Stability against breakup of charges (+2, +2, −1, −1, −1) of masses (∞, 10, 10, 2, 1)

Five point charges move in continuous three-dimensional space, with H = Σ pᵢ²/2mᵢ + Σᵢ<ⱼ qᵢqⱼ/rᵢⱼ and ħ = 1. Particles 1 to 5 have charges +2, +2, −1, −1, −1 and masses ∞, 10, 10, 2, 1. E is the bottom of the spectrum. Labels such as 13 name groups of particles. Is there a bound state, and by how much?

All bounds are rounded outwards (lower ones down, upper ones up), with T and the required −V rounded up. Percentages come from the printed numbers and, except the first trial function's, are rounded down.

By the HVZ theorem the continuum starts at the lowest breakup into two fragments. A trial energy proves binding only against lower bounds on those. A fragment with no attraction counts as 0, and a pair with attraction −g/r and ν = 1/mᵢ + 1/mⱼ has −g²/(2ν). Triples are bounded below by a verified local energy (Barta) or by their pairs, and quadruples by a splitting into triples. Upper bounds come from Gaussians or from their own breakups. Rounded outwards:
13: g = 2, ν = 0.1, energy −20
14: g = 2, ν = 0.5, energy −4
15: g = 2, ν = 1, energy −2
23: g = 2, ν = 0.2, energy −10
24: g = 2, ν = 0.6, energy [−3.3334, −3.3333]
25: g = 2, ν = 1.1, energy [−1.8182, −1.8181]
123: [−20.0360, −20.0000], not shown to be below its pair 13
124: [−4.0064, −4.0000], not shown to be below its pair 14
125: [−2.0035, −2.0000], not shown to be below its pair 15
134: [−21.0972, −21.0459], at least 5.2% below its pair 13
135: [−20.5383, −20.5058], at least 2.5% below its pair 13
145: [−4.6432, −4.6307], at least 15% below its pair 14
234: [−10.9837, −10.9633], at least 9.6% below its pair 23
235: [−10.5023, −10.4838], at least 4.8% below its pair 23
245: [−3.9275, −3.9181], at least 17% below its pair 24
1234: [−23.3730, −23.3333]
1235: [−21.8549, −21.8181]
1245: [−5.9695, −5.8181]
1345: [−21.1121, −21.0459]
2345: [−11.0251, −10.9633]

The breakups are:
fragments | their charges | energy
245 + 13 | 0, +1 | [−23.9275, −23.9181]
135 + 24 | 0, +1 | [−23.8717, −23.8391]
1234 + 5 | +2, −1 | [−23.3730, −23.3333]
134 + 25 | 0, +1 | [−22.9154, −22.8640]
1235 + 4 | +2, −1 | [−21.8549, −21.8181]
1345 + 2 | −1, +2 | [−21.1121, −21.0459]
123 + 45 | +3, −2 | [−20.0360, −20.0000]
145 + 23 | 0, +1 | [−14.6432, −14.6307]
235 + 14 | 0, +1 | [−14.5023, −14.4838]
234 + 15 | 0, +1 | [−12.9837, −12.9633]
2345 + 1 | −1, +2 | [−11.0251, −10.9633]
1245 + 3 | +2, −1 | [−5.9695, −5.8181]
124 + 35 | +3, −2 | [−4.0064, −4.0000]
125 + 34 | +3, −2 | [−2.0035, −2.0000]
345 + 12 | −3, +4 | 0
The lowest is 245 + 13.

A first trial function is exp(−Σ aᵢⱼrᵢⱼ²), with a₁₃ = 110, a₁₄ = 0.031, a₁₅ = 0.41, a₂₃ = 0.19, a₂₄ = 3.1, a₂₅ = 0.015 and the rest zero. Its kinetic energy is (3/2)Σaν ≈ (3/2)(110 × 0.1 + 0.031 × 0.5 + 0.41 × 1 + 0.19 × 0.2 + 3.1 × 0.6 + 0.015 × 1.1) ≈ 20.01. Each ⟨1/r⟩ is √(8/(πΩ)), where Ω is the pair's resistance in a network of conductances aᵢⱼ: Ω₁₂ = 4.258, Ω₁₃ = 0.009088, Ω₁₄ = 4.494, Ω₁₅ = 2.358, Ω₂₃ = 4.253, Ω₂₄ = 0.3198, Ω₂₅ = 6.316, Ω₃₄ = 4.488, Ω₃₅ = 2.367, Ω₄₅ = 6.554. The potential energy is 4 × 0.7733 − 2 × 16.74 − 2 × 0.7528 − 2 × 1.039 − 2 × 0.7738 − 2 × 2.822 − 2 × 0.6350 + 0.7533 + 1.037 + 0.6233 ≈ −40.02. The total, about −20.01, is 16% short of −23.9275.

Sums of such Gaussians, with every aᵢⱼ locally optimized as a random search adds terms, under a growing cap on their widths, give in ball arithmetic the upper bounds U. Margins are relative, and rounded down.
Gaussians | U | margin below −23.9275 | below −23.9181 (no proof) | seconds
1 | −20.22 | −15.5% | −15.5% | 0.08
4 | −23.46 | −1.96% | −1.92% | 0.3
12 | −23.77 | −0.659% | −0.620% | 1.1
35 | −23.8336 | −0.393% | −0.354% | 2.1
100 | −23.9546 | 0.113% | 0.152% | 5.0
300 | −23.9646 | 0.155% | 0.194% | 23

U first passes −23.9275 with 100 Gaussians. The system is bound, by at least 0.0371. A separate splitting of H into triples gives E ≥ −25.031, so the binding energy is at most 1.12.

In the last trial state (⟨1/r⟩ is rounded so as to raise the energy, and ⟨r⟩ is uncertified):
pairs | qᵢqⱼ | ⟨1/r⟩ | ⟨r⟩ | ⟨r⟩ of the pair alone
12 | +4 | 0.50035 | 2.26 | –
13 | −2 | 19.996 | 0.0750 | 0.0750
14 | −2 | 0.51456 | 2.28 | 0.375
15 | −2 | 0.75475 | 1.95 | 0.750
23 | −2 | 0.50036 | 2.26 | 0.150
24 | −2 | 3.2238 | 0.472 | 0.450
25 | −2 | 1.0497 | 1.54 | 0.825
34 | +1 | 0.51408 | 2.28 | –
35 | +1 | 0.75108 | 1.95 | –
45 | +1 | 0.88300 | 1.63 | –
Its potential energy is thus V ≤ −47.928, and its kinetic energy is found to be T ≤ 5.9232/m₂ + 199.94/m₃ + 5.2338/m₄ + 0.76245/m₅. For other masses the same state, best dilated, gives E ≤ −V²/(4T). That proves binding if it's below each breakup whose fragments don't have opposite charges, since a 1/r tail binds any that do. For a fragment of three or more, lighter particles keep the lower bound, and ones f times as heavy at worst multiply it by f. For example:
change | T | E ≤ | those breakups ≥ | verdict
m₂ × 0.97 | 23.984 | −23.944 | −23.928 (13 + 245) | bound
m₂ × 1.03 | 23.949 | −23.979 | −24.046 (13 + 245) | undecided
m₃ × 0.97 | 24.585 | −23.358 | −23.872 (135 + 24) | undecided
m₃ × 1.03 | 23.384 | −24.558 | −24.528 (13 + 245) | bound
m₄ × 0.97 | 24.047 | −23.881 | −23.928 (13 + 245) | undecided
m₄ × 1.03 | 23.890 | −24.038 | −24.046 (13 + 245) | undecided
m₅ × 0.97 | 23.990 | −23.938 | −23.928 (13 + 245) | bound
m₅ × 1.03 | 23.944 | −23.984 | −24.488 (135 + 24) | undecided
At the original masses it's enough that −V ≥ 47.894 > √(4 × 23.966 × 23.9275). The repulsions add up to at most 4.150 and can only raise thresholds, so they could all be 0.81% stronger.